Two-mode Dicke model of 4 + 2 qubits

Qubits with Pauli matrices X, Y, Z form groups of N = 4 and 2, and Σₛ sums over group s. They couple to two untruncated modes through q = a + a†, q′ = b + b† and yₛ = ΣₛXᵢ/√Nₛ. In units of a's quantum,
H = a†a + b†b + 0.125Σ₁Zᵢ + Σ₂Zᵢ + 0.2qy₁ + 0.5qy₂ − 0.2q′y₁ + 0.4q′y₂.
Enclose the ground energy E over all spin sectors, and ⟨q²⟩.

Bounds are rounded outwards (lower ones down, upper ones up), and product states' energies are rounded up. Gaps come from the printed numbers.

With |A|² = A†A, a†a = |a − a†|²/4 + q²/4 − 1/2, so the commuting coordinates x = (q, q′, y₁, y₂) have the potential xᵀKx/4, with K = [1, 0, 0.4, 1; 0, 1, −0.4, 0.8; 0.4, −0.4, 0, 0; 1, 0.8, 0, 0]. The qubits' splittings are Δ = 0.25, 2. If each group were an oscillator (Holstein–Primakoff), the squared frequencies would be the eigenvalues of diag(1, 1, 0.25, 2)(K + diag(0, 0, 0.25, 2)), so z⁴ − 6.0625z³ + 6.015z² − 0.6775z − 0.0158 = 0 and z ≈ −0.0198, 0.153, 1.08, 4.85. A negative root means that ⟨X⟩ = 0 is unstable at large N, so there is no estimate. A product state with ⟨X⟩ = 0.668, 0.19, and each mode in its best Gaussian state, gives E ≤ −2.522. Ritz's method on 7440 permutation-symmetric states about ⟨X⟩ = 0 gives E ≤ −2.760, a gain of C ≈ 0.238.

From below, subtract |A|²/4 for one operator A on each mode and each qubit, as if the ground state were a Gaussian in x.
For a: A = (a − a†) + 0.85q − 0.09q′ + 0.38y₁ + 0.39y₂. Its commutator leaves (0.85 − 1)/2 = −0.075.
For b: A = (b − b†) − 0.09q + 0.9q′ − 0.34y₁ + 0.31y₂. Its commutator leaves (0.9 − 1)/2 = −0.05.
For a qubit of group 1: A = −icY + 0.61(X − y₁/√4) + (0.15q − 0.13q′ + 0.31y₁ − 0.01y₂)/√4. Its own X has the weight 0.61 + (0.31 − 0.61)/4 = 0.535, so c = 0.25/0.535 ≈ 0.46729 makes the commutator supply 0.125Z. In the sum over the group, Σ(X − y/√N)² = N − y² and its cross terms cancel, so the group costs 4(c² + 0.61²)/4 ≤ 0.591.
For a qubit of group 2: A = −icY + 1.53(X − y₂/√2) + (0.48q + 0.38q′ − 0.03y₁ + 1.43y₂)/√2. Its own X has the weight 1.53 + (1.43 − 1.53)/2 = 1.48, so c = 2/1.48 ≈ 1.3514, and the cost is 2(c² + 1.53²)/4 ≤ 2.084.
Let W's rows be the linear forms in x that end each A. What is left of K is
K + diag(0, 0, 0.61², 1.53²) − WᵀW = [0.0165, −0.0054, 0.0143, 0.0115; −0.0054, 0.0206, −0.0081, 0.0114; 0.0143, −0.0081, 0.0151, 0.0032; 0.0115, 0.0114, 0.0032, 0.0477].
That is positive semidefinite, with the nonzero pivots 0.017, 0.019, 0.0021, 0.020, so E ≥ −0.075 − 0.05 − 0.591 − 2.084 = −2.8.

With more digits, and with parts of W left out:
restriction | lower bound | gap/C | time
no x in the modes' A (adiabatic) | −3.523 | 3.2 | 20 ms
W diagonal | −3.783 | 4.3 | 20 ms
no q or q′ in the qubits' A | −3.062 | 1.3 | 20 ms
no y in the modes' A | −3.076 | 1.3 | 20 ms
no restriction | −2.777 | 0.071 | 20 ms

Re-optimized squares give H + 0.05q² ≥ −2.696 and H − 0.05q² ≥ −2.903. Subtracting E ≤ −2.76 and dividing shows 1.28 ≤ ⟨q²⟩ ≤ 2.86 in the ground state, where a's vacuum has 1.

With one thing changed, and C taken afresh in each row:
change | product state's ⟨X⟩ | its energy | oscillator estimate | E | gap/C
mode–qubit couplings × 0.25 | 0, 0 | −2.500000 | −2.512778 | [−2.512728, −2.512708] | 0.0016
× 0.5 | 0, 0 | −2.50000 | −2.55442 | [−2.55337, −2.55300] | 0.0070
× 0.75 | 0, 0 | −2.5000 | −2.6412 | [−2.6316, −2.6288] | 0.022
× 1.5 | 0.954, 0.864 | −3.399 | unstable | [−3.660, −3.492] | 1.8
× 2 | 0.986, 0.959 | −5.339 | unstable | [−5.538, −5.363] | 7.3
each N × 4 | 0.668, 0.19 | −10.089 | unstable | [−10.366, −10.335] | 0.13
each N × 20 | 0.668, 0.19 | −50.448 | unstable | [−50.729, −50.678] | 0.22